Partition function of an Ising spin glass on a Möbius ladder of 7 rungs

Spins σ = ±1 on sites a to n have H = −ΣJσσ′ over 21 bonds.
J = 1: ab, ah, an, bc, bi, cj, de, ef, el, fg, hi, ij, lm, mn
J = −1: cd, dk, fm, gh, gn, jk, kl
Bound ln Z at kT = 2.

Bounds are rounded outwards (lower ones down, upper ones up), and the gaps between them come from the printed numbers.

As a trial state, keep only the tree ab, ah, bc, bi, cd, de, el, fg, gh, gn, ij, kl, mn. Correlations multiply along it, with t = tanh(1/2) = 0.4621, so the other bonds' J⟨σσ⟩ are: an via hg, t³; cj via bi, t³; dk via el, t³; ef via dcbahg, t⁷; fm via gn, t³; hi via ab, t³; jk via ibcdel, −t⁷; lm via edcbahgn, −t⁹. Gibbs–Bogoliubov adds (5t³ − t⁹)/T to 14 ln 2 + 13 ln cosh(1/2), so ln Z ≥ 11.511. Retuning the tree's correlations gives 11.685, with ah moving most, to 0.76.

If a random tree contains each bond with probability ρ, then H is the mean of tree models with couplings J/ρ, and convexity bounds ln Z from above. With the two trees
ab, ah, an, bc, bi, dk, ef, el, fm, gh, jk, kl, mn
an, bc, cd, cj, de, ef, fg, fm, gn, hi, ij, jk, lm
equally likely, ln Z ≤ 14 ln 2 + 8 ln cosh(1) + 5 ln cosh(1/2) ≤ 13.775. Over all 35,301 spanning trees, ρ is the effective resistance: 71/123 on ah, bi, cj, dk, el, fm, gn; 551/861 on ab, an, bc, cd, de, ef, fg, gh, hi, ij, jk, kl, lm, mn. That gives 13.556.

Any n sites can hold Σρ ≤ n − 1, and within that limit the best ρ evens out |J|/ρ. The densest part is the whole graph, with Σ|J| = 21 for 13 tree bonds. So ln Z ≤ 14 ln 2 + 13 ln cosh(21/26) ≤ 13.551, whatever the signs.

Splitting Z by the relative signs of some spins merges them into one, which feels the sum of their fields. Each line bounds one branch's ln Z with its own best ρ, after any constant ΣJσσ′/T among the merged spins.
c = k: field b − 2d − l; 13 ln 2 + ln cosh(1) + 10 ln cosh(4/5) + ln cosh(1/2) ≤ 12.4724
c = −k: field b + 2j + l; 13 ln 2 + ln cosh(1) + 10 ln cosh(4/5) + ln cosh(1/2) ≤ 12.4724
c = k = e: field b − d + f; 12 ln 2 + 8 ln cosh(3/4) + 3 ln cosh(1/2) ≤ 10.745
c = k = −e: field b − 3d − f − 2l; 12 ln 2 + ln cosh(3/2) + ln cosh(1) + 8 ln cosh(13/16) + ln cosh(1/2) ≤ 12.120
c = −k = e: field b + d + f + 2j + 2l; 12 ln 2 + 2 ln cosh(1) + 8 ln cosh(7/8) + ln cosh(1/2) ≤ 12.043
c = −k = −e: field b − d − f + 2j; 12 ln 2 + ln cosh(1) + 8 ln cosh(13/16) + 2 ln cosh(1/2) ≤ 11.385
c = k = e = m: field b − d + l + n; 11 ln 2 + 6 ln cosh(3/4) + 4 ln cosh(1/2) ≤ 9.655
c = k = e = −m: field b − d + 2f − l − n; 11 ln 2 + ln cosh(1) + 6 ln cosh(5/6) + 3 ln cosh(1/2) ≤ 10.298
c = k = −e = m: field b − 3d − 2f − l + n; 11 ln 2 + ln cosh(3/2) + ln cosh(1) + 6 ln cosh(5/6) + 2 ln cosh(1/2) ≤ 11.034
c = k = −e = −m: field b − 3d − 3l − n; 11 ln 2 + 2 ln cosh(3/2) + 6 ln cosh(3/4) + 2 ln cosh(1/2) ≤ 11.126
c = −k = e = m: field b + d + 2j + 3l + n; 11 ln 2 + ln cosh(3/2) + ln cosh(1) + 6 ln cosh(5/6) + 2 ln cosh(1/2) ≤ 11.034
c = −k = e = −m: field b + d + 2f + 2j + l − n; 11 ln 2 + 2 ln cosh(1) + 6 ln cosh(11/12) + 2 ln cosh(1/2) ≤ 10.964
c = −k = −e = m: field b − d − 2f + 2j + l + n; 11 ln 2 + 2 ln cosh(1) + 6 ln cosh(11/12) + 2 ln cosh(1/2) ≤ 10.964
c = −k = −e = −m: field b − d + 2j − l − n; 11 ln 2 + ln cosh(1) + 6 ln cosh(5/6) + 3 ln cosh(1/2) ≤ 10.298
The table sums Z over these branches and those of further splits, giving each its own retuned tree for the lower bound. The spins are picked greedily for the upper bound, in an untimed search. Gaps are relative to ln Z − 14 ln 2, which by enumeration is 2.648.
spins merged | ln Z ≥ | ln Z ≤ | gap | time
ck | 11.874 | 13.166 | 49% | 0.1 s
cke | 11.946 | 13.098 | 44% | 0.2 s
ckem | 12.076 | 12.854 | 29% | 0.4 s
ckema | 12.243 | 12.602 | 14% | 0.5 s
ckemag | 12.318 | 12.456 | 5.2% | 0.6 s
ckemagi | 12.351 | 12.352 | 0.038% | 0.2 s

Of seven rings of 4 bonds, cdkj and efml are frustrated. Enumeration gives the levels −17 (×6), −15 (×16), −13 (×40), −11 (×172), … and ln Z = 12.352. Bethe's choice ρ = 1 gives 12.226, which the bounds already show to be too low. At other temperatures, without branching, ln Z is bounded as follows.
T | tree ≥ | exact | reweighted ≤
8 | 9.80 | 9.87 | 9.97
4 | 10.12 | 10.36 | 10.74
1 | 18.66 | 19.25 | 22.20
1/2 | 35.40 | 35.84 | 42.72